Sharing out the kinetic energy in Li₂H₃⁸⁺ as a trigonal bipyramid

Nuclei 1–3 (charge 1) are at height z = 0, 0.72 from the z axis, at azimuths 0°, 120° and 240°; nucleus 4 (charge 3) is at (0,0,0.72); nucleus 5 (charge 3) is at (0,0,−0.72). They are held fixed. An electron in ℝ³, at distances r₁, …, r₅ from them, has H = −½Δ − 1/r₁ − 1/r₂ − 1/r₃ − 3/r₄ − 3/r₅ in atomic units. How well do fragments of fewer than 5 nuclei bound its ground energy E from below?

Bounds are rounded outwards (lower ones down, upper ones up). Gaps, and the percentages of them closed, come from the printed bounds.

The point group D₃h makes the sites within {1–3} and {4,5} equivalent. The distances are
site | to 1 | to 2 | to 3 | to 4 | to 5
1 | 0 | 1.25 | 1.25 | 1.02 | 1.02
4 | 1.02 | 1.02 | 1.02 | 0 | 1.44

If H is an average of Hamiltonians with charges on fewer sites, E is at least the average of their ground energies, since H's ground state is a trial state for each of these fragments. If each fragment's weight is shared among its images under D₃h, it's enough to match the total charges 3 on {1–3} and 6 on {4,5}. Single atoms do best with charge 9 each and the weights 1/3 and 2/3, which gives E ≥ −40.5. For more sites, a search with linear programs picks weights, and charges in steps of 0.5. Pairs are certified in spheroidal coordinates, larger fragments by Birman–Schwinger.

With nearest-neighbour pairs:
−½Δ − 3/r₁ − 6/r₄ (sites 1.02 apart) ≥ −20.97, weight 1
Its images average to H, so E ≥ −20.97.

With all pairs:
−½Δ − 4.5/r₁ − 4.5/r₂ (sites 1.25 apart) ≥ −14.06, weight 1/3
−½Δ − 4.5/r₄ − 4.5/r₅ (sites 1.44 apart) ≥ −13.42, weight 2/3
The charges add up: (1/3)(9) = 3 on {1–3}; (2/3)(9) = 6 on {4,5}. So E ≥ −(1/3)(14.06) − (2/3)(13.42) ≥ −13.64.

With triples:
−½Δ − 3/r₁ − 3/r₂ − 3/r₃ (sites 1.25, 1.25, 1.25 apart) ≥ −10.32, weight 1/19
−½Δ − 2.5/r₁ − 3/r₄ − 3/r₅ (sites 1.02, 1.02, 1.44 apart) ≥ −10.09, weight 12/19
−½Δ − 3/r₁ − 3.5/r₄ − 3.5/r₅ ≥ −12.60, weight 6/19
The charges add up: (1/19)(9) + (12/19)(2.5) + (6/19)(3) = 3 on {1–3}; (12/19)(6) + (6/19)(7) = 6 on {4,5}. So E ≥ −(1/19)(10.32) − (12/19)(10.09) − (6/19)(12.60) ≥ −10.90.

With quadruples:
−½Δ − 1.5/r₁ − 1.5/r₂ − 3/r₄ − 3/r₅ (sites 1.25, 1.02, 1.02, 1.02, 1.02, 1.44 apart) ≥ −10.32, weight 1
Its images average to H, so E ≥ −10.32.

All 5 nuclei together, with 19 Sturmian shells each, give −10.220 ≤ E ≤ −10.205 in 2.1 s. Gaps are measured from −10.205.
fragments | site sets tried | lower | gap/(−E) | previous gap closed | added time
atoms | 2 | −40.5 | 297% | – | –
nearest-neighbour pairs | 1 | −20.97 | 105% | 64% | 0.2 s
all pairs | 3 | −13.64 | 34% | 68% | 0.2 s
triples | 3 | −10.90 | 6.8% | 80% | 7.4 s
quadruples | 2 | −10.32 | 1.1% | 83% | 7.8 s
About 15% of the last gap is slack in the fragments' own floors, judging by uncertified energies.

By weight, the chosen pairs are 1.38 apart, against 1.13 over all 10 pairs. Searching again without one pair and its equivalents takes −13.64 to −20.97 for {4,5} and −14.61 for {1,2}. The pair bound lets each fragment choose its own state, with these uncertified moments:
state | ⟨−½Δ⟩ | ⟨1/r⟩ at 1–3 | ⟨1/r⟩ at 4,5
{1,2}, charges 4.5, 4.5 | 9.14 | 2.58 | –
{4,5}, charges 4.5, 4.5 | 9.46 | – | 2.54
all 5 | 3.6 | 1.14 | 1.74
On average they pay 9.35 of kinetic energy for 23.0 of attraction, where the real state pays 3.6 for 13.8.

The nuclei repel by at least 26.33, so the −20.97 from nearest-neighbour pairs, unlike the atoms' bound, puts this geometry above −4.5, the energy of Li²⁺ and 4 distant bare nuclei.